Squares of differential operators for a position-dependent mass

On the line, with p = −i d/dx, let H = 4px²p + p² + x⁴ + 6x². Enclose E₀, the infimum of ⟨H⟩.

Bounds are rounded outwards (lower ones down, upper ones up). Gaps and percentages come from the rounded numbers as printed.

H is real, so take ψ real. Products are reduced by parts: ∫fψψ′ = −½∫f′ψ².

The squares
  ‖x²ψ − (1/4)ψ‖² = ⟨x⁴ − (1/2)x² + 1/16⟩
  4‖xψ′‖² = ⟨4px²p⟩
  ‖ψ′ + (5/2)xψ‖² = ⟨p² + (25/4)x² − 5/2⟩
  (1/4)‖xψ‖² = ⟨(1/4)x²⟩
add up to ⟨H − 39/16⟩, so E₀ ≥ 39/16 > 2.43.

Mixing xψ′ into the squares does better:
  ‖x²ψ + 2xψ′ + (4/5)ψ‖² = ⟨4px²p + x⁴ − (22/5)x² − 24/25⟩
  ‖ψ′ + (16/5)xψ‖² = ⟨p² + (256/25)x² − 16/5⟩
  (4/25)‖xψ‖² = ⟨(4/25)x²⟩
These add up to ⟨H − 104/25⟩, so E₀ ≥ 104/25 = 4.16.

The state e^(−3x²/2) has ⟨px²p⟩ = 3/4, ⟨p²⟩ = 3/2, ⟨x⁴⟩ = 1/12 and ⟨x²⟩ = 1/6, so E₀ ≤ 3 + 3/2 + 1/12 + 1 = 67/12 < 5.59.

So 4.16 ≤ E₀ ≤ 5.59, a gap of 45% of the height above the least value of H's Weyl symbol (3.15). Numerically (uncertified) E₀ ≈ 5.151. On the same scale the lower bounds 2.43 and 4.16 miss it by 86% and 31%, and the upper by 14%.